Casimir inequalities for a spin-(½, ½, 3/2, ½) Heisenberg strip with four sites, one square and one pentagon per cell

Each cell n ∈ ℤ has spins aₙ, bₙ, cₙ and dₙ of lengths ½, ½, 3/2 and ½ (ħ = 1), and

H = Σₙ [aₙ·bₙ + aₙ·cₙ + bₙ·dₙ + bₙ·aₙ₊₁ + cₙ·bₙ₊₁ + dₙ·cₙ₊₁].

Bound the ground-state energy per cell, e, in exact rationals by adding angular momenta.

Bounds and percentage ranges are rounded outwards (lower ends down, upper ends up). The gap and percentages come from the printed bounds.

Averaged over n, let x = ⟨aₙ·bₙ⟩, y = ⟨aₙ·cₙ⟩, z = ⟨bₙ·dₙ⟩, u = ⟨bₙ·aₙ₊₁⟩, v = ⟨cₙ·bₙ₊₁⟩ and w = ⟨dₙ·cₙ₊₁⟩, so that e = x + y + z + u + v + w. A block here is two groups of spins, with one coupling inside each and one between them. The pairs in a group of total length A add up to [A(A + 1) − Σs(s + 1)]/2, and groups of lengths A ≥ B have a scalar product in [−B(A + 1), AB]. A block's lowest level is a linear inequality on the means, and a linear program combines these.

Single bonds give x ≥ −3/4, y ≥ −5/4, z ≥ −3/4, u ≥ −3/4, v ≥ −5/4 and w ≥ −5/4, so e ≥ −3/4 − 5/4 − 3/4 − 3/4 − 5/4 − 5/4 = −6.

Blocks of three spins:
- a₁·(b₁ + c₁) ≥ −½×(2 + 1), so x + y ≥ −3/2 (the last optimum had −2).
- d₁·(b₁ + c₂) ≥ −½×(2 + 1), so z + w ≥ −3/2 (was −2).
- b₂·(c₁ + a₃) ≥ −½×(2 + 1), so u + v ≥ −3/2 (was −2).
Then e = (x + y) + (z + w) + (u + v) ≥ −3/2 − 3/2 − 3/2 = −9/2 = −4.5. An optimal point is x = −1/2, y = −1, z = −1/2, u = −1/2, v = −1, w = −1. Such blocks of four, five or six gain nothing in x, y, z, u, v and w alone.

Bring in the uncoupled p = ⟨bₙ·cₙ⟩, q = ⟨bₙ·bₙ₊₁⟩ and r = ⟨bₙ·cₙ₊₁⟩, which must cancel in the end:
- With b₁ + b₂ + c₂ of length ½, 3/2 or 5/2, 5 a₂·(b₁ + b₂ + c₂) + b₁·b₂ + b₁·c₂ + b₂·c₂ is at least −15/4 − 9/4 = −6, −25/4 − 3/4 = −7 or −35/4 + 7/4 = −7, so 5x + 5y + 5u + p + q + r ≥ −7.
- With c₁ + b₂ of length 1 or 2, −4 b₁·(c₁ + b₂) + c₁·b₂ is at least −2 − 5/4 = −13/4 or −4 + 3/4 = −13/4, so v − 4p − 4q ≥ −13/4.
- b₁·c₂ ≤ ½×3/2, so r ≤ 3/4.
Then e = (1/5)(5x + 5y + 5u + p + q + r) + (z + w) + (19/20)v + (1/20)(v − 4p − 4q) − (1/5)r ≥ −7/5 − 3/2 − 19/16 − 13/80 − 3/20 = −22/5 = −4.4. An optimal point is x = −3/20, y = −5/4, z = −1/4, u = −1/4, v = −5/4, w = −5/4, p = 7/20, q = 3/20, r = 3/4.

All two-group blocks of up to six among seven consecutive spins (ordered a₁, b₁, c₁, d₁, a₂, …), with 24 unknowns, give e ≥ −4.3246 from 21 inequalities, a separate certificate that is not printed. The uncoupled p, q and r were picked with hindsight, by trying subsets of the means in this program's certificate.

From above, take products of blocks in which two groups at full length are coupled to their least total spin. The projection theorem gives the moments, and a bond between blocks has their product. Periods of 1 and 2 cells were searched.
- Single spins, repeated every two cells: point a₁, b₂, c₂, d₂ up and b₁, c₁, d₁, a₂ down. Then x = −1/4, y = −3/4, z = 1/4, u = 1/4, v = −3/4 and w = −3/4, so e ≤ −2.
- Pairs, repeated every two cells: couple c₁ with b₂ to total spin 1, pointing down, so that ⟨c₁·b₂⟩ = −5/4, ⟨cᶻ₁⟩ = −5/4 and ⟨bᶻ₂⟩ = 1/4; likewise c₂ with d₁, pointing up; point a₁, d₂ up and b₁, a₂ down. Then x = (−1/4 − 1/8)/2 = −3/16, y = −5/8, z = 1/8, u = (1/4 + 1/8)/2 = 3/16, v = (−5/4 − 5/8)/2 = −15/16 and w = (−5/4 − 5/8)/2 = −15/16, so e ≤ −19/8 = −2.375.
- Up to five spins, repeated every cell: couple d₁ + a₂ + b₃ (spin 3/2) with c₂ to a singlet, so that, for example, ⟨d₁·c₂⟩ = −5/4. Then x = 0, y = −5/4, z = 0, u = 0, v = −5/4 and w = −5/4, so e ≤ −15/4 = −3.75.

Numerically, weighted clusters of 11 spins certify e ≥ −4.120 (0.3 s for the best cluster tried), and a matrix-product state of bond dimension 32 certifies e ≤ −4.003 (2 s). The gap between the rational bounds −4.3246 (from all two-group blocks) and −15/4 is 0.575, about 14% of |e| ≈ 4.003. By the numerical bounds, the rational lower bound's own error is 35 to 56% of that gap.

The matrix-product state has x = −0.094, y = −1.185, z = −0.204, u = −0.196, v = −1.124, w = −1.202, p = 0.119, q = −0.010 and r = 0.445 (uncertified). Its excess over −22/5, which includes its own error, is the sum of each inequality's slack times its multiplier:

inequality | slack | multiplier | product
5x + 5y + 5u + p + q + r ≥ −7 | 0.179 | 1/5 | 0.036
z + w ≥ −3/2 | 0.094 | 1 | 0.094
v ≥ −5/4 | 0.126 | 19/20 | 0.120
v − 4p − 4q ≥ −13/4 | 1.690 | 1/20 | 0.085
r ≤ 3/4 | 0.305 | 1/5 | 0.061

These products, from the rounded means, add up to 0.396.